Raising a lower bound with T1 and T2 operators, a few at a time: one C–O σ bond and one O–O σ bond of [F···CH₃···OOH]⁻ with C 2.53 Å from F and 1.52 Å from O6

The reacting complex [F···CH₃···OOH]⁻, with C 2.53 Å from F and 1.52 Å from O6, in a straight line. Bond lengths in Å: O6–O7 1.42. We keep 4 electrons in 4 atom-centred combinations of RHF/6-31G orbitals, and freeze the other 32. They are 1 = sp(O6→O7), 2 = sp(O7→O6), 3 = sp(C→O6), 4 = sp(O6→C).

Let a_p and b_p remove an up and a down electron from orbital p, and E_pq = a_p†a_q + b_p†b_q. Then H = Σ h_pq E_pq + ½ Σ (pq|rs) (E_pq E_rs − δ_qr E_ps) is defined by these rounded integrals, with h_pq = h_qp and (pq|rs) = (qp|rs) = (rs|pq). Any others are set to zero. That can drop small repulsion integrals, apart from their mean field, which we add to h. With that and the rounding, this H is only a model of the active space. Energies are in millihartree.
h11 = −2290, h22 = −1814, h33 = −1281, h44 = −2454, h12 = −367, h13 = −38, h14 = −201, h23 = −42, h24 = −113, h34 = −414
(11|11) = 934, (11|22) = 478, (11|33) = 373, (11|44) = 810, (22|22) = 926, (22|33) = 262, (22|44) = 393, (33|33) = 705, (33|44) = 470, (44|44) = 1002
(12|12) = 11, (13|13) = 3, (14|14) = 79, (24|24) = 2, (34|34) = 14
(11|13) = 17, (11|14) = 33, (11|24) = 12, (11|34) = −3, (22|12) = 5, (22|13) = 14, (22|14) = 39, (22|23) = −8, (22|24) = −7, (22|34) = 7, (33|13) = −5, (33|14) = 5, (33|23) = −4, (33|24) = 9, (33|34) = 18, (44|12) = −12, (44|13) = 9, (44|14) = 22, (44|24) = 16, (44|34) = 15
(12|14) = 9, (12|34) = 2, (14|23) = 2, (14|24) = −2, (14|34) = 3

E₀ is the lowest energy of this finite-basis H for N↑ = 2 up and N↓ = 2 down electrons. Write u_p = a_p†a_p and d_p = b_p†b_p for the occupations. ⟨H⟩ is linear in the moments, the expectation values of normal-ordered products, which make up the reduced density matrices (RDMs). As H is real, we can take the state to be real, so that a product and its adjoint have the same moment. We also average every state over exchanging up and down, so that ⟨d1⟩ = ⟨u1⟩ and so on. Minimizing ⟨H⟩ over all values of the moments that meet a chosen set of necessary conditions is a semidefinite program, and gives a lower bound (the variational 2-RDM method, or bootstrap).

The N-representability conditions that we impose are:
- Sum rules: ⟨(N↑ − 2)X⟩ = ⟨(N↓ − 2)X⟩ = 0, where X is 1, a_p†a_q or b_p†b_q.
- The square O†O has ⟨O†O⟩ ≥ 0 for every real combination O of the operators in a chosen basis, so that their moment matrix ⟨A†B⟩ is positive semidefinite. It has a block for each way of changing N↑ and N↓, up to exchanging them: a†a (with b†b and 1), a†b, aa, ba, a†a†, a†b†, a and a†. Complete blocks give the P (pair), Q (hole pair) and G (particle–hole) conditions.

For a cubic operator O, the three-body terms cancel in the anticommutator {O†, O} = O†O + OO†, which we take as its square. So ⟨{O†, O}⟩ ≥ 0 is one more condition on the same moments (Erdahl). Cubic operators in the basis get blocks of their own, with entries ⟨{A†, B}⟩. The blocks are a†aa (with b†ba) and b†aa, which if complete give the T2 condition, and aaa and baa, which give T1. As in the T2′ condition, block a†aa can also take linear operators L′ and L″, through ⟨(O + L′)†(O + L′) + (O + L″)(O + L″)†⟩ ≥ 0.

This H is small enough to diagonalize, so we do that first. To make a trial state, we take the main kets of the exact lowest state, and optimize and round their amplitudes. This trial state, which we don't normalize, gives an upper bound. In its kets, pq creates the singlet pair a_p†b_q† + a_q†b_p†, and pp creates a_p†b_p†.
ψ = 500|12 44⟩ + 446|22 44⟩ + 380|12 34⟩ + 314|11 44⟩ + 286|22 34⟩ + 266|11 34⟩ + 178|12 33⟩ + 146|11 33⟩ + 119|22 33⟩ − 49|23 44⟩ − 38|13 44⟩ − 22|11 22⟩ − 22|14 22⟩ + 18|14 23⟩ + 17|24 33⟩ − 16|13 22⟩ + 15|14 33⟩ − 4|11 24⟩
Its energy is U ≈ −6362.083, and its correlation energy, counted from the determinant of its most occupied natural orbitals, is 54. The orbitals hold 0.93, 1.06, 0.60 and 1.40 electrons, each rounded separately. By the gap we mean U minus the lower bound, and by a gain or loss a rise or fall of the lower bound. We also use E₀ to judge our progress and decide when to stop.

We start with every linear and quadratic operator in the basis. The bound is then −6363.731.

At each step we look for single operators or small groups that would rule out the current minimizer, and shortlist them, mainly by cheap estimates that use ψ. We try each candidate by solving again, and keep the one that raises the bound most per operator. Those that we show or work through are picked afterwards: the winner, and a sample that favours large gains and violations. Choices are made before rounding, and ties or very near ties are broken arbitrarily. Gains, losses and computed bounds follow from the rounded gaps, so a very small gain or loss shows as zero. Moments, matrix entries, weights and other diagnostics are each rounded from unrounded values, so they can disagree in the last digits, or show as zero when small. Numbers are computed in floating point unless they are called proved. Proved bounds are rounded outwards, and the windows between them come from the printed numbers, as do percentages. By the minimizer we mean the optimal moments, taken near their analytic centre if they aren't unique.

The dual solution is a certificate: it writes ⟨H⟩ as the bound plus nonnegative terms, such as weighted squares. A term's slack is its value in ψ, so the slacks add up to the gap and show where the bound, or ψ, falls short. In a tight certificate, an operator's square can therefore have a large weight only if the operator nearly annihilates ψ. A certificate's split into squares isn't unique, so squares that we quote in different places can come from different splits. If a square averages to −v at the minimizer, forcing it up to zero should raise the bound by about kv²/2, where k is its stiffness. A new operator often gains more than that, since it allows other squares too. One extra solve gives the stiffness of every square: 1/k = gᵀ(∇²Φ)⁻¹g, where g is the gradient of that average with respect to the independent moments, and Φ = −μ Σ log det is the interior-point solver's barrier, summed over the blocks and scalar inequalities, at the central path's point with μ = gap/200.

Step 1. The gap is 1.648. We try 22 candidates, and show 6.
Slack in each block or other part of the certificate, leaving out any that rounds to zero: a†a 1.14, a†b 0.18, aa 0.02, ba 0.18, a†a† 0.02, a†b† 0.11.
Terms with most slack, taking at most one from each block: the square of u2 + d2 + 0.7 u1 − 1.75 + … with weight 363 has 0.46; the square of a4†b4 − 0.51 a1†b1 − 0.43 a4†b3 + 0.42 a1†b2 + … with weight 111 has 0.11.
add | lowest eigenvector of the enlarged matrix | eigenvalue −v | eigenvector's square in ψ | k | kv²/2 | gain
b1†a3a2, b2†a3a1, b2†a4a1, b2†a4a2 | 0.8 b2†a3a1 − 0.5 b2†a4a2 + 0.3 b2†a4a1 + 0.3 b1†a3a2 | −0.0013 | 0.00043 | 380000 | 0.32 | 0.321
b2†a4a1, b3†a2a1, b4†a3a2 | b3†a2a1 − 0.06 b2†a4a1 + 0.04 b4†a3a2 | −0.00030 | 0.00066 | 920000 | 0.041 | 0.047
b2†a4a3, b3†a4a2, b4†a3a2, b4†a4a2 | 0.7 b2†a4a3 − 0.4 b4†a3a2 − 0.4 b4†a4a2 − 0.4 b3†a4a2 | −0.00090 | 0.00060 | 250000 | 0.10 | 0.055
b2a2a1, b2a4a2, b4a4a2 | b2a2a1 − 0.07 b2a4a2 + 0.04 b4a4a2 | −0.000064 | 0.00054 | 1200000 | 0.002 | 0.004
b2a3a1, b1a4a1, b2a3a2, b2a4a2 | 0.8 b2a4a2 − 0.5 b2a3a1 − 0.3 b2a3a2 − 0.3 b1a4a1 | −0.0013 | 0.00043 | 380000 | 0.32 | 0.321
b2a3a1, b2a3a2, b2a4a2 | 0.7 b2a4a2 − 0.6 b2a3a1 − 0.4 b2a3a2 | −0.00068 | 0.0015 | 160000 | 0.037 | 0.035
We keep b1†a3a2, b2†a3a1, b2†a4a1 and b2†a4a2.

Step 2. The gap is 1.327. We try 25 candidates, and show 7.
The minimizer has ⟨d1a1†a2⟩ = 0.2142 (0.2156 in ψ; coefficient 0 in ⟨H⟩) and ⟨a1†b4†b3a2⟩ = 0.1955 (0.1968 in ψ; coefficient 8 in ⟨H⟩, counting every term with this moment). For A = b2†a3a1, B = b1†a3a2, C = b2†a4a2 and D = b1†a3a1,
⟨{A†, A}⟩ = ⟨u2⟩ + ⟨u1u3⟩ − ⟨u1d2⟩ − ⟨u2d3⟩ = 0.21241
⟨{A†, B}⟩ = −⟨a1†b1†b2a2⟩ = −0.17460, ⟨{B†, B}⟩ = ⟨u1⟩ − ⟨u1d2⟩ − ⟨u1d3⟩ + ⟨u2u3⟩ = 0.1484
⟨{A†, C}⟩ = ⟨a1†a3†a4a2⟩ = 0.22674, ⟨{B†, C}⟩ = −⟨a1†b4†b3a2⟩ = −0.19546, ⟨{C†, C}⟩ = ⟨u2⟩ + ⟨u2u4⟩ − ⟨u2d2⟩ − ⟨u2d4⟩ = 0.3094
⟨{A†, D}⟩ = ⟨a1†a2⟩ − ⟨d1a1†a2⟩ − ⟨d3a1†a2⟩ = 0.11762, ⟨{B†, D}⟩ = −⟨d1a1†a2⟩ + ⟨u3a1†a2⟩ = −0.0719, ⟨{C†, D}⟩ = 0, ⟨{D†, D}⟩ = ⟨u1⟩ + ⟨u1u3⟩ − ⟨u1d1⟩ − ⟨u1d3⟩ = 0.3083
So O = A + 0.5B − 0.4C − 0.27D has ⟨{O†, O}⟩ = −0.00042, against 0.00080 in ψ.
Adding b1†a3a1 would give the enlarged matrix the lowest eigenvalue −0.00043, whose eigenvector's square has stiffness 1000000, which suggests a gain of 0.092. It gains 0.183.
Gains from other candidates: b1†a3a1 and b4†a2a1 → 0.225; b1†a4a2 → 0.176; b1†a4a2, b3†a2a1 and b4†a3a1 → 0.301; b1†a4a2, b4†a2a1 and b4†a3a2 → 0.243; b2†a2a1 → 0.013; b3†a2a1 → 0.009.
We keep b1†a3a1, which takes two electrons from sp(O6→O7) and sp(C→O6) and puts one into sp(O6→O7).

Step 3. The gap is 1.144. We try 23 candidates.
Slack by part: a†a 0.73, a†b 0.11, aa 0.03, ba 0.06, a†a† 0.03, a†b† 0.06, b†aa 0.12.
As a check, we then solve for each operator not yet in block b†aa, with these gains: b1†a2a1 → 0.029; b1†a4a1 → 0.022; b1†a4a2 → 0.004; b1†a4a3 → 0.000; b2†a2a1 → 0.001; b2†a3a2 → 0.012; b2†a4a3 → 0.020; b3†a2a1 → 0.001; b3†a3a1 → 0.071; b3†a4a1 → 0.000; b3†a3a2 → 0.002; b3†a4a2 → 0.034; b3†a4a3 → 0.050; b4†a2a1 → 0.042; b4†a3a1 → 0.052; b4†a4a1 → 0.070; b4†a3a2 → 0.055; b4†a4a2 → 0.005; b4†a4a3 → 0.006.
The best of these is also the best of our candidates. We keep b3†a3a1, which takes two electrons from sp(O6→O7) and sp(C→O6) and puts one into sp(C→O6).

Step 4. The gap is 1.073. We try 23 candidates, and show 9.
Terms with most slack: the square of u2 + d2 + 0.84 u1 − 1.89 + … with weight 280 has 0.30; the square of a1†b1 − 0.87 a1†b2 + 0.83 a2†b1 − 0.44 a4†b4 + … with weight 215 has 0.09.
For A = b2†a2a1, B = b2†a4a1, C = b2†a4a2 and D = b3†a3a1,
⟨{A†, A}⟩ = ⟨u2⟩ + ⟨u1u2⟩ − ⟨u1d2⟩ − ⟨u2d2⟩ = 0.001860
⟨{A†, B}⟩ = ⟨u1a2†a4⟩ − ⟨d2a2†a4⟩ = −0.01000, ⟨{B†, B}⟩ = ⟨u2⟩ + ⟨u1u4⟩ − ⟨u1d2⟩ − ⟨u2d4⟩ = 0.1497
⟨{A†, C}⟩ = −⟨u2a1†a4⟩ + ⟨d2a1†a4⟩ = 0.01128, ⟨{B†, C}⟩ = ⟨u4a1†a2⟩ − ⟨d2a1†a2⟩ = 0.0741, ⟨{C†, C}⟩ = ⟨u2⟩ + ⟨u2u4⟩ − ⟨u2d2⟩ − ⟨u2d4⟩ = 0.311
⟨{A†, D}⟩ = −⟨a2†b3†b2a3⟩ = 0.0079, ⟨{B†, D}⟩ = −⟨a2†b3†b4a3⟩ = 0.013, ⟨{C†, D}⟩ = 0, ⟨{D†, D}⟩ = ⟨u3⟩ + ⟨u1u3⟩ − ⟨u1d3⟩ − ⟨u3d3⟩ = 0.239
So O = A + 0.1B − 0.06C − 0.04D has ⟨{O†, O}⟩ = −0.00012, against 0.00019 in ψ.
Adding b2†a2a1 would give eigenvalue −0.00018 and stiffness 740000, so we expect 0.012. It gains 0.016.
Other candidates:
add | eigenvector | −v | in ψ | k | kv²/2 | gain
b1†a2a1 | 0.7 b1†a2a1 − 0.5 b2†a3a1 − 0.3 b1†a3a2 + 0.2 b2†a4a2 + … | −0.00048 | 0.00015 | 270000 | 0.031 | 0.035
b1†a2a1, b1†a4a1 | 0.6 b2†a3a1 − 0.5 b1†a2a1 + 0.4 b1†a4a1 + 0.4 b1†a3a2 + … | −0.00095 | 0.000042 | 290000 | 0.13 | 0.145
b1†a4a1 | 0.7 b2†a3a1 + 0.5 b1†a4a1 + 0.4 b1†a3a2 + 0.2 b2†a4a1 + … | −0.00056 | 0.00016 | 340000 | 0.053 | 0.088
b1†a4a2, b2†a3a2, b4†a2a1 | 0.5 b4†a2a1 + 0.5 b2†a3a2 + 0.4 b1†a3a1 + 0.4 b1†a4a2 + … | −0.00082 | 0.00010 | 390000 | 0.13 | 0.190
b1†a4a2, b2†a3a2, b4†a4a3 | 0.7 b4†a4a3 − 0.5 b1†a4a2 − 0.3 b2†a3a2 − 0.2 b2†a4a1 + … | −0.00077 | 0.00019 | 410000 | 0.12 | 0.143
b3†a2a1 | 0.9 b3†a2a1 + 0.2 b2†a3a1 − 0.2 b2†a4a2 − 0.1 b1†a3a1 + … | −0.00040 | 0.00027 | 790000 | 0.063 | 0.069
b4†a2a1 | 0.8 b2†a3a1 − 0.4 b4†a2a1 − 0.4 b2†a4a2 + 0.3 b1†a3a2 + … | −0.00014 | 0.00022 | 530000 | 0.005 | 0.015
b4†a4a3 | 0.6 b2†a3a1 − 0.6 b4†a4a3 + 0.4 b1†a3a2 − 0.2 b2†a4a2 + … | −0.00014 | 0.00023 | 230000 | 0.002 | 0.003
We keep b1†a4a1, which takes two electrons from sp(O6→O7) and sp(O6→C) and puts one into sp(O6→O7).

Step 5. The gap is 0.985. We try 23 candidates, and show 9.
The minimizer has ⟨u1d3⟩ = 0.1543 (0.1533 in ψ) and ⟨a1†b2†b3a4⟩ = 0.0066 (0.0051 in ψ; coefficient 8 in ⟨H⟩). For A = b3†a2a1, B = b2†a3a1, C = b2†a4a2 and D = b1†a3a1,
⟨{A†, A}⟩ = ⟨u3⟩ + ⟨u1u2⟩ − ⟨u1d3⟩ − ⟨u2d3⟩ = 0.00058
⟨{A†, B}⟩ = −⟨a2†b2†b3a3⟩ = 0.00178, ⟨{B†, B}⟩ = ⟨u2⟩ + ⟨u1u3⟩ − ⟨u1d2⟩ − ⟨u2d3⟩ = 0.21134
⟨{A†, C}⟩ = ⟨a1†b2†b3a4⟩ = 0.00659, ⟨{B†, C}⟩ = ⟨a1†a3†a4a2⟩ = 0.22562, ⟨{C†, C}⟩ = ⟨u2⟩ + ⟨u2u4⟩ − ⟨u2d2⟩ − ⟨u2d4⟩ = 0.3089
⟨{A†, D}⟩ = −⟨a1†b2†b3a3⟩ = −0.00475, ⟨{B†, D}⟩ = ⟨a1†a2⟩ − ⟨d1a1†a2⟩ − ⟨d3a1†a2⟩ = 0.1163, ⟨{C†, D}⟩ = 0, ⟨{D†, D}⟩ = ⟨u1⟩ + ⟨u1u3⟩ − ⟨u1d1⟩ − ⟨u1d3⟩ = 0.3077
So O = A + 0.43B − 0.34C − 0.15D has ⟨{O†, O}⟩ = −0.00021, against 0.00081 in ψ.
Adding b3†a2a1 would give eigenvalue −0.00051 and stiffness 360000, so we expect 0.047. It gains 0.106.
Other candidates:
add | eigenvector | −v | in ψ | k | kv²/2 | gain
b1†a2a1 | 0.7 b1†a2a1 − 0.5 b2†a3a1 − 0.3 b1†a3a2 − 0.2 b1†a4a1 + … | −0.00062 | 0.000064 | 280000 | 0.054 | 0.057
b1†a2a1, b3†a4a3, b4†a4a2 | 0.7 b1†a2a1 − 0.5 b2†a3a1 − 0.4 b3†a4a3 − 0.2 b1†a3a2 + … | −0.0010 | 0.00004 | 300000 | 0.15 | 0.285
b2†a4a3 | 0.8 b2†a4a3 + 0.4 b2†a4a2 − 0.3 b2†a3a1 + 0.2 b1†a4a1 + … | −0.00036 | 0.000028 | 550000 | 0.036 | 0.078
b3†a2a1, b3†a4a1, b3†a4a3 | 0.6 b3†a4a3 + 0.6 b3†a2a1 + 0.4 b2†a3a1 − 0.4 b2†a4a2 + … | −0.0010 | 0.00012 | 630000 | 0.32 | 0.295
b3†a2a1, b3†a4a2, b3†a4a3 | 0.7 b3†a2a1 + 0.5 b3†a4a3 + 0.4 b2†a3a1 − 0.3 b2†a4a2 + … | −0.0010 | 0.00007 | 770000 | 0.39 | 0.426
b3†a4a1, b3†a4a3 | 0.7 b3†a4a3 + 0.5 b2†a3a1 − 0.4 b2†a4a2 − 0.1 b1†a3a1 + … | −0.00070 | 0.00012 | 460000 | 0.11 | 0.113
b4†a4a1 | 0.7 b3†a3a1 + 0.7 b4†a4a1 − 0.2 b2†a3a1 + 0.1 b2†a4a2 + … | −0.00014 | 0.000071 | 1600000 | 0.016 | 0.028
b4†a4a3 | 0.7 b4†a4a3 − 0.5 b2†a3a1 − 0.3 b1†a3a2 − 0.3 b1†a4a1 + … | −0.00035 | 0.00014 | 280000 | 0.017 | 0.026
We keep b3†a2a1, b3†a4a2 and b3†a4a3.

Step 6. The gap is 0.559. We try 20 candidates, and show 9.
For A = b2†a4a3, B = b2†a4a2, C = b1†a4a1 and D = b3†a3a1,
⟨{A†, A}⟩ = ⟨u2⟩ − ⟨u2d3⟩ − ⟨u2d4⟩ + ⟨u3u4⟩ = 0.00139
⟨{A†, B}⟩ = −⟨d2a2†a3⟩ + ⟨u4a2†a3⟩ = −0.01974, ⟨{B†, B}⟩ = ⟨u2⟩ + ⟨u2u4⟩ − ⟨u2d2⟩ − ⟨u2d4⟩ = 0.30841
⟨{A†, C}⟩ = −⟨a1†b2†b1a3⟩ = 0.02004, ⟨{B†, C}⟩ = −⟨a1†b2†b1a2⟩ = −0.31611, ⟨{C†, C}⟩ = ⟨u1⟩ + ⟨u1u4⟩ − ⟨u1d1⟩ − ⟨u1d4⟩ = 0.3266
⟨{A†, D}⟩ = ⟨a1†b2†b3a4⟩ = 0.0043, ⟨{B†, D}⟩ = 0, ⟨{C†, D}⟩ = −⟨a1†b3†b4a3⟩ = 0.0181, ⟨{D†, D}⟩ = ⟨u3⟩ + ⟨u1u3⟩ − ⟨u1d3⟩ − ⟨u3d3⟩ = 0.235
So O = A + 0.41B + 0.34C − 0.04D has ⟨{O†, O}⟩ = −0.00016, against 0.00010 in ψ.
Adding b2†a4a3 would give eigenvalue −0.00018 and stiffness 1000000, so we expect 0.016. It gains 0.043.
Other candidates:
add | eigenvector | −v | in ψ | k | kv²/2 | gain
b1†a4a2 | 0.6 b3†a2a1 + 0.6 b1†a4a2 − 0.3 b1†a3a1 + 0.3 b2†a4a1 + … | −0.00026 | 0.000048 | 310000 | 0.010 | 0.034
b1†a4a3 | 0.7 b2†a3a1 − 0.6 b1†a4a3 + 0.3 b1†a3a2 + 0.3 b1†a4a1 + … | −0.00021 | 0.000034 | 460000 | 0.010 | 0.019
b1†a4a3, b3†a3a2, b4†a4a3 | 0.7 b4†a4a3 − 0.5 b2†a3a1 + 0.3 b1†a4a3 − 0.3 b1†a3a2 + … | −0.00054 | 0.000025 | 240000 | 0.035 | 0.142
b2†a3a2 | 0.6 b3†a4a3 + 0.5 b3†a2a1 + 0.3 b2†a3a1 + 0.3 b2†a3a2 + … | −0.000074 | 0.000076 | 1200000 | 0.003 | 0.012
b3†a4a1, b4†a2a1, b4†a4a3 | 0.6 b2†a3a1 − 0.5 b4†a4a3 + 0.4 b4†a2a1 + 0.3 b1†a3a2 + … | −0.00054 | 0.000050 | 160000 | 0.023 | 0.174
b4†a4a1 | 0.7 b3†a2a1 + 0.5 b4†a4a1 + 0.4 b3†a3a1 − 0.2 b1†a4a1 + … | −0.00011 | 0.000054 | 630000 | 0.004 | 0.009
b4†a4a2 | 0.5 b2†a3a1 − 0.5 b3†a2a1 + 0.4 b1†a3a2 + 0.05 b4†a4a2 + … | −0.000083 | 0.000027 | 7200000 | 0.025 | 0.051
b4†a4a3 | 0.6 b2†a3a1 − 0.6 b4†a4a3 + 0.4 b1†a3a2 + 0.2 b1†a4a1 + … | −0.00035 | 0.000078 | 170000 | 0.010 | 0.026
We keep b3†a4a1, b4†a2a1 and b4†a4a3.

Step 7. The gap is 0.385. We try 16 candidates.
Slack by part: a†a 0.194, a†b 0.050, aa 0.009, ba 0.024, a†a† 0.009, a†b† 0.058, b†aa 0.041.
As a check, we then solve for each operator not yet in block b†aa, with these gains: b1†a2a1 → 0.025; b1†a4a2 → 0.031; b1†a4a3 → 0.021; b2†a2a1 → 0.006; b2†a3a2 → 0.001; b2†a4a3 → 0.026; b3†a3a2 → 0.050; b4†a3a1 → 0.041; b4†a4a1 → 0.006; b4†a3a2 → 0.032; b4†a4a2 → 0.066.
The best of these is also the best of our candidates. We keep b4†a4a2, which takes two electrons from sp(O7→O6) and sp(O6→C) and puts one into sp(O6→C).

Step 8. The gap is 0.319. We try 11 candidates, and show 7.
Terms with most slack: the square of u3 + d3 + 0.91 u2 − 2.29 + … with weight 461 has 0.13; the square of a2†b1 − 0.96 a1†b2 + 0.86 a1†b1 − 0.59 a2†b2 + … with weight 203 has 0.041; the square of a4†b4† + 0.64 a1†b4† + 0.64 a4†b1† + 0.57 a2†b4† + … with weight 91 has 0.027.
For A = b4†a4a2, B = b3†a3a2, C = b4†a4a3 and D = b1†a3a1,
⟨{A†, A}⟩ = ⟨u4⟩ + ⟨u2u4⟩ − ⟨u2d4⟩ − ⟨u4d4⟩ = 0.234451
⟨{A†, B}⟩ = −⟨a3†b4†b3a4⟩ = −0.242974, ⟨{B†, B}⟩ = ⟨u3⟩ + ⟨u2u3⟩ − ⟨u2d3⟩ − ⟨u3d3⟩ = 0.253200
⟨{A†, C}⟩ = ⟨u4a2†a3⟩ − ⟨d4a2†a3⟩ = −0.010001, ⟨{B†, C}⟩ = ⟨a2†b4†b3a4⟩ = 0.010113, ⟨{C†, C}⟩ = ⟨u4⟩ + ⟨u3u4⟩ − ⟨u3d4⟩ − ⟨u4d4⟩ = 0.00096
⟨{A†, D}⟩ = 0, ⟨{B†, D}⟩ = −⟨a1†b2†b1a3⟩ = 0.02050, ⟨{C†, D}⟩ = ⟨a1†b4†b1a4⟩ = −0.00697, ⟨{D†, D}⟩ = ⟨u1⟩ + ⟨u1u3⟩ − ⟨u1d1⟩ − ⟨u1d3⟩ = 0.3074
So O = A + 0.99B − 0.5C − 0.08D has ⟨{O†, O}⟩ = −0.000085, against 0.00011 in ψ.
Adding b3†a3a2 would give eigenvalue −0.00013 and stiffness 1600000, so we expect 0.014. It gains 0.031.
Gains from other candidates: b1†a2a1 → 0.030; b1†a4a2 → 0.020; b1†a4a3 → 0.020; b2†a2a1, b4†a3a1 and b4†a4a1 → 0.075; b4†a3a1 → 0.026; b4†a3a2 → 0.027.
We keep b3†a3a2, which takes two electrons from sp(O7→O6) and sp(C→O6) and puts one into sp(C→O6). To see why b4†a4a2 and b3†a3a2 go together, note that b4†a4a2|12 34⟩ = −b3†a3a2|12 34⟩ and b4†a4a2|14 23⟩ = b3†a3a2|12 34⟩. In ψ, |12 34⟩ and |14 23⟩ have amplitudes 380 and 18, so they cancel in b4†a4a2 + 0.95 b3†a3a2. Its square averages to 0.0015 in ψ, against 0.24 for b4†a4a2 alone. The new certificate has b3†a3a2 in the square of b4†a4a2 + 0.95 b3†a3a2 − 0.26 b4†a4a3 − 0.05 b3†a4a2 + …, with weight 248, and its cross terms with b3†a3a2 supply 21 of the coefficient 72 of ⟨d3a3†a4⟩ in ⟨H⟩.

Step 9. The gap is 0.288. We try 10 candidates, and show 6.
Slack by part: a†a 0.174, a†b 0.046, aa 0.002, ba 0.009, a†a† 0.002, a†b† 0.031, b†aa 0.024.
add | eigenvector | −v | in ψ | k | kv²/2 | gain
b1†a2a1 | 0.8 b1†a2a1 − 0.5 b3†a2a1 − 0.2 b4†a4a3 + 0.2 b4†a4a2 + … | −0.00011 | 0.000006 | 1200000 | 0.007 | 0.017
b1†a4a2 | 0.6 b1†a4a2 + 0.5 b4†a2a1 + 0.3 b3†a4a3 + 0.3 b2†a4a1 + … | −0.00026 | 0.000007 | 490000 | 0.017 | 0.024
b2†a2a1 | 0.6 b2†a2a1 + 0.5 b4†a2a1 − 0.4 b4†a4a2 − 0.3 b3†a3a2 + … | −0.00011 | 0.000005 | 1100000 | 0.007 | 0.013
b2†a3a2 | 0.6 b2†a3a1 + 0.5 b2†a3a2 + 0.5 b1†a3a1 + 0.3 b1†a3a2 + … | −0.00018 | 0.000001 | 460000 | 0.007 | 0.011
b4†a3a1 | 0.6 b4†a3a1 − 0.4 b4†a4a3 + 0.4 b3†a4a1 − 0.3 b3†a3a1 + … | −0.00021 | 0.000026 | 1200000 | 0.026 | 0.030
b4†a3a2 | 0.7 b3†a4a2 + 0.4 b4†a3a2 − 0.4 b3†a3a2 − 0.2 b3†a3a1 + … | −0.00030 | 0.000018 | 930000 | 0.042 | 0.067
We keep b4†a3a2, which takes two electrons from sp(O7→O6) and sp(C→O6) and puts one into sp(O6→C).

Step 10. The gap is 0.221. We try 9 candidates, and show 7.
Terms with most slack: the square of u3 + d3 + 0.94 u2 − 1.89 + … with weight 253 has 0.10; the square of a4†b4† + 0.43 a3†b4† + 0.43 a4†b3† + 0.43 a1†b4† + … with weight 190 has 0.024; the square of a2†b1 − 0.9 a2†b2 − 0.89 a1†b2 + 0.48 a1†b1 + … with weight 133 has 0.021.
add | eigenvector | −v | in ψ | k | kv²/2 | gain
b1†a2a1 | 0.7 b1†a2a1 − 0.5 b3†a4a2 − 0.4 b4†a3a2 − 0.2 b4†a4a2 + … | −0.000082 | 0.0000042 | 740000 | 0.002 | 0.004
b1†a4a2 | 0.6 b4†a2a1 + 0.6 b1†a4a2 + 0.4 b2†a4a1 + 0.3 b2†a4a2 + … | −0.000093 | 0.0000072 | 710000 | 0.003 | 0.008
b1†a4a3 | 0.7 b1†a4a3 − 0.4 b2†a3a1 − 0.3 b3†a4a2 − 0.3 b4†a3a2 + … | −0.000093 | 0.0000083 | 1500000 | 0.006 | 0.011
b2†a2a1 | 0.7 b2†a2a1 + 0.4 b1†a4a1 + 0.3 b2†a3a1 − 0.3 b4†a2a1 + … | −0.000053 | 0.0000061 | 2700000 | 0.004 | 0.012
b2†a4a3 | 0.7 b2†a4a3 − 0.4 b3†a4a2 − 0.4 b4†a3a2 + 0.3 b4†a4a3 + … | −0.000042 | 0.0000032 | 4000000 | 0.004 | 0.006
b4†a3a1 | 0.5 b4†a3a1 + 0.5 b2†a3a1 + 0.4 b3†a4a1 − 0.4 b3†a3a1 + … | −0.000088 | 0.0000061 | 1400000 | 0.005 | 0.013
b4†a4a1 | 0.5 b4†a4a1 + 0.5 b3†a3a1 + 0.3 b3†a4a2 − 0.3 b2†a3a1 + … | −0.000034 | 0.0000041 | 4200000 | 0.002 | 0.005
We keep b4†a3a1, which takes two electrons from sp(O6→O7) and sp(C→O6) and puts one into sp(O6→C). Note that (b4†a4a2)†|12 34⟩ = (b4†a3a1)†|22 44⟩ and (b4†a4a2)†|14 23⟩ = −(b4†a3a1)†|22 44⟩. In ψ, |12 34⟩, |14 23⟩ and |22 44⟩ have amplitudes 380, 18 and 446, so they cancel in the adjoint of b4†a4a2 − 0.81 b4†a3a1. Its square averages to 0.057 in ψ, against 0.24 for b4†a4a2 alone. The new certificate has b4†a3a1 in the square of b3†a4a2 − 0.98 b4†a3a1 − 0.9 b2†a4a2 + 0.75 b4†a4a2 + …, with weight 82.

Step 11. The gap is 0.208. We try 7 candidates, and show 5.
add | eigenvector | −v | in ψ | k | kv²/2 | gain
b1†a2a1 | 0.8 b1†a2a1 − 0.4 b3†a4a2 − 0.3 b4†a3a2 + 0.2 b3†a3a2 + … | −0.000061 | 0.0000021 | 870000 | 0.002 | 0.009
b1†a4a2 | 0.6 b1†a4a2 + 0.5 b4†a2a1 + 0.4 b2†a4a1 + 0.3 b4†a3a2 + … | −0.000080 | 0.0000087 | 1000000 | 0.003 | 0.015
b1†a4a3 | 0.7 b1†a4a3 + 0.4 b4†a3a1 + 0.3 b3†a4a1 − 0.3 b3†a4a2 + … | −0.000063 | 0.000012 | 1300000 | 0.003 | 0.006
b2†a2a1 | 0.7 b2†a2a1 − 0.4 b4†a3a1 − 0.3 b3†a4a1 + 0.2 b3†a4a2 + … | −0.000049 | 0.0000063 | 1400000 | 0.002 | 0.010
b4†a4a1 | 0.5 b3†a2a1 + 0.5 b4†a4a1 + 0.3 b3†a4a3 + 0.3 b4†a3a1 + … | −0.000019 | 0.0000057 | 9900000 | 0.002 | 0.004
We keep b1†a4a2, which takes two electrons from sp(O7→O6) and sp(O6→C) and puts one into sp(O6→O7). Note that b2†a4a1|11 44⟩ = −b1†a4a2|22 44⟩. These kets have amplitudes 314 and 446 in ψ, so they cancel in b2†a4a1 + 0.7 b1†a4a2. Its square averages to 0.010 in ψ, against 0.15 for b2†a4a1 alone. The new certificate has b1†a4a2 in the square of b3†a2a1 − 0.89 b1†a4a2 − 0.62 b2†a4a1 − 0.58 b3†a4a2 + …, with weight 205.

Step 12. The gap is 0.193. We try 6 candidates, and show 5.
Slack by part: a†a 0.106, a†b 0.007, ba 0.033, a†b† 0.026, b†aa 0.021.
add | eigenvector | −v | in ψ | k | kv²/2 | gain
b1†a2a1 | 0.8 b1†a2a1 − 0.3 b3†a4a2 − 0.2 b1†a4a2 − 0.2 b4†a3a2 + … | −0.000056 | 0.0000017 | 1600000 | 0.003 | 0.008
b1†a4a3 | 0.6 b1†a4a3 + 0.4 b2†a4a2 − 0.3 b3†a4a2 + 0.3 b3†a4a3 + … | −0.000023 | 0.0000077 | 4200000 | 0.001 | 0.004
b2†a3a2 | 0.5 b1†a3a1 + 0.5 b2†a3a2 − 0.5 b4†a4a3 + 0.3 b4†a4a2 + … | −0.000022 | 0.0000011 | 6900000 | 0.002 | 0.005
b2†a4a3 | 0.9 b2†a4a3 + 0.3 b3†a4a3 + 0.2 b2†a3a1 − 0.2 b4†a3a1 + … | −0.000040 | 0.000012 | 5800000 | 0.005 | 0.007
b4†a4a1 | 0.4 b4†a4a1 + 0.4 b2†a3a1 + 0.4 b3†a2a1 + 0.4 b3†a4a3 + … | −0.000024 | 0.0000053 | 8000000 | 0.002 | 0.008
We keep b1†a2a1, which takes two electrons from sp(O6→O7) and sp(O7→O6) and puts one into sp(O6→O7).

Step 13. The gap is 0.185. We try 5 candidates, and show 4.
add | eigenvector | −v | in ψ | k | kv²/2 | gain
b1†a4a3 | 0.7 b1†a4a3 + 0.4 b2†a4a2 + 0.4 b1†a4a1 + 0.2 b1†a3a2 + … | −0.000020 | 0.000010 | 11000000 | 0.002 | 0.006
b2†a2a1 | 0.8 b2†a2a1 + 0.3 b4†a4a2 − 0.2 b4†a3a1 − 0.2 b3†a4a1 + … | −0.000018 | 0.0000043 | 13000000 | 0.002 | 0.005
b2†a3a2 | 0.5 b2†a3a2 + 0.5 b1†a3a1 − 0.4 b4†a2a1 + 0.3 b3†a3a2 + … | −0.000010 | 0.0000028 | 12000000 | 0.001 | 0.003
b4†a4a1 | 0.5 b4†a4a1 + 0.4 b3†a3a1 + 0.3 b4†a3a1 + 0.3 b1†a4a1 + … | −0.000018 | 0.0000046 | 18000000 | 0.003 | 0.009
We keep b4†a4a1, which takes two electrons from sp(O6→O7) and sp(O6→C) and puts one into sp(O6→C). Note that (b3†a3a1)†|12 34⟩ = −(b4†a4a1)†|12 34⟩ and (b3†a3a1)†|14 23⟩ = (b4†a4a1)†|12 34⟩. In ψ, |12 34⟩ and |14 23⟩ have amplitudes 380 and 18, so they cancel in the adjoint of b3†a3a1 + 0.95 b4†a4a1. Its square averages to 0.0017 in ψ, against 0.24 for b3†a3a1 alone. The new certificate has b4†a4a1 in the square of b4†a4a1 + 0.89 b1†a3a2 − 0.86 b4†a4a2 + 0.73 b3†a3a1 + …, with weight 174.

Step 14. The gap is 0.176. We try 5 candidates.
add | eigenvector | −v | in ψ | k | kv²/2 | gain
b1†a4a3 | 0.7 b1†a4a3 + 0.3 b2†a4a2 + 0.3 b1†a4a1 − 0.3 b3†a4a2 + … | −0.000016 | 0.000012 | 7200000 | 0.001 | 0.002
b2†a2a1 | 0.7 b2†a2a1 + 0.4 b4†a2a1 + 0.3 b1†a2a1 − 0.2 b4†a3a1 + … | −0.0000065 | 0.0000041 | 22000000 | <0.001 | 0.001
b2†a3a2 | 0.5 b2†a3a2 + 0.4 b1†a3a1 + 0.3 b3†a3a1 − 0.3 b4†a4a3 + … | −0.000011 | 0.0000017 | 16000000 | 0.001 | 0.002
b2†a4a3 | 0.7 b2†a4a3 − 0.3 b4†a3a1 + 0.3 b2†a4a2 − 0.3 b3†a4a1 + … | −0.0000090 | 0.000014 | 8000000 | <0.001 | 0.001
b4a2a1, b2a4a1, b1a4a2 | 0.6 b4a2a1 − 0.6 b2a4a1 + 0.6 b1a4a2 | −0.0000026 | <0.0000001 | 11000000 | <0.001 | 0.000
We keep b1†a4a3, which takes two electrons from sp(C→O6) and sp(O6→C) and puts one into sp(O6→O7).

At step 14 we also tried adding many operators at once and pruning them, but got no better small group. With 21 operators added, the bound is −6362.257 and the gap is 0.174. We stop here, after trying two more steps and undoing them, because they gain little per operator. The first one's best candidate, b2†a2a1, would gain only 0.001. Adding many operators at once and pruning them gives no better small group.

To judge what completing one block would gain, we can add up kv²/2 over the negative eigenvectors that it would have at the last minimizer:
block | lowest eigenvalue | Σ kv²/2 | gain
a†aa | −0.00075 | 0.17 | 0.141
b†aa | −0.0000042 | <0.001 | 0.002
aaa | 0 | 0 | 0.000
baa | −0.0000042 | <0.001 | 0.002
Completing every cubic block would leave a gap of 0.033.

To see which of the first 13 choices still matter, we take each out of the final basis in turn:
operators | gain when added | loss if removed now
b1†a3a2, b2†a3a1, b2†a4a1, b2†a4a2 | 0.321 | 0.160
b1†a3a1 | 0.183 | 0.005
b3†a3a1 | 0.071 | 0.001
b1†a4a1 | 0.088 | 0.012
b3†a2a1, b3†a4a2, b3†a4a3 | 0.426 | 0.054
b3†a4a1, b4†a2a1, b4†a4a3 | 0.174 | 0.040
b4†a4a2 | 0.066 | 0.011
b3†a3a2 | 0.031 | 0.002
b4†a3a2 | 0.067 | 0.014
b4†a3a1 | 0.013 | 0.013
b1†a4a2 | 0.015 | 0.012
b1†a2a1 | 0.008 | 0.009
b4†a4a1 | 0.009 | 0.005

A cheaper search takes the candidate with the highest score per operator at each step, without trying the others. Let −v be the lowest eigenvalue that the candidate's block would have at the minimizer, and s the average in ψ of that eigenvector's square. From the same start, each score picks up to 13 operators, and stops sooner if it finds no candidate that fits. These are its picks, and the gap after each:
By the violation v: b1†a4a2, b2†a4a1, b3†a2a1 and b4†a2a1 → 1.529; b2†a2a1 → 1.436; b1†a2a1 → 1.350; b4†a4a2 → 1.238; b3†a4a1 → 1.084; b4†a3a2 → 0.999; b3†a3a2 → 0.916; b2†a4a2 → 0.792; b1†a4a1 → 0.737; b3†a4a2 → 0.698.
By the relative violation v/(v + s): b1†a3a2, b2†a3a1, b2†a4a1 and b2†a4a2 → 1.327; b2†a2a1 → 1.314; b2†a4a3 → 1.265; b3†a2a1 → 1.182; b1†a4a3 → 1.119; b1†a2a1 → 1.091; b1†a4a2 → 0.883; b3†a3a2 → 0.767; b4†a4a3 → 0.724; b3†a4a1 → 0.677.
By their product v²/(v + s): b1†a3a2, b2†a3a1, b2†a4a1 and b2†a4a2 → 1.327; b1†a3a1 → 1.144; b1†a4a1 and b3†a4a3 → 1.016; b3†a4a2 → 0.975; b2†a4a3 → 0.901; b3†a2a1 and b4†a4a1 → 0.522; b1†a4a2 → 0.449; b1†a4a3 → 0.404.
By the estimate kv²/2, capped at gap × v/(v + s): b1†a3a2, b2†a3a1, b2†a4a1 and b2†a4a2 → 1.327; b1†a4a2 → 1.151; b1†a4a1 and b3†a4a3 → 1.016; b4†a3a1 → 0.944; b3†a2a1 → 0.858; b1†a3a1 → 0.693; b3†a3a2 → 0.581; b1†a2a1 → 0.521; b1†a4a3 → 0.473.
The search above left 0.385 after 13 operators.

The sum-of-squares certificate for the conditions that we chose, rounded to rational numbers and verified in exact arithmetic, proves E₀ ≥ −6362.257. These are some of its main squares:
weight | operator | slack
610 | b1†a2a1 + 0.3 b1†a4a3 − 0.27 b3†a2a1 + 0.26 b3†a4a3 + … | 0.003
473 | b3†a2a1 − 0.58 b4†a4a3 − 0.3 b2†a4a1 − 0.25 b4†a4a2 + … | 0.004
300 | b4†a2a1 + 0.76 b1†a4a1 + 0.65 b2†a4a2 − 0.4 b4†a4a3 + … | 0.005
238 | b4†a4a2 − 0.69 b4†a4a1 − 0.69 b1†a3a2 − 0.6 b2†a3a1 + … | 0.006
115 | b2†a3a1 − 0.94 b1†a4a2 + 0.92 b4†a3a1 + 0.89 b3†a4a1 + … | 0.005
84 | b4†a4a3 − 0.5 b3†a4a3 − 0.37 b3†a3a1 − 0.35 b4†a4a1 + … | 0.0003
Note that (b1†a3a2)†|11 44⟩ = −(b2†a3a1)†|22 44⟩. These kets have amplitudes 314 and 446 in ψ, so they cancel in the adjoint of b1†a3a2 + 0.7 b2†a3a1. Its square averages to 0.0086 in ψ, against 0.15 for b1†a3a2 alone.

With the trial state, we have proved −6362.257 ≤ E₀ ≤ −6362.082, a window of 0.175, or 0.32% of ψ's correlation energy. Our earlier diagonalization gave E₀ ≈ −6362.116, so the lower bound is off by 0.141 and the upper by 0.034.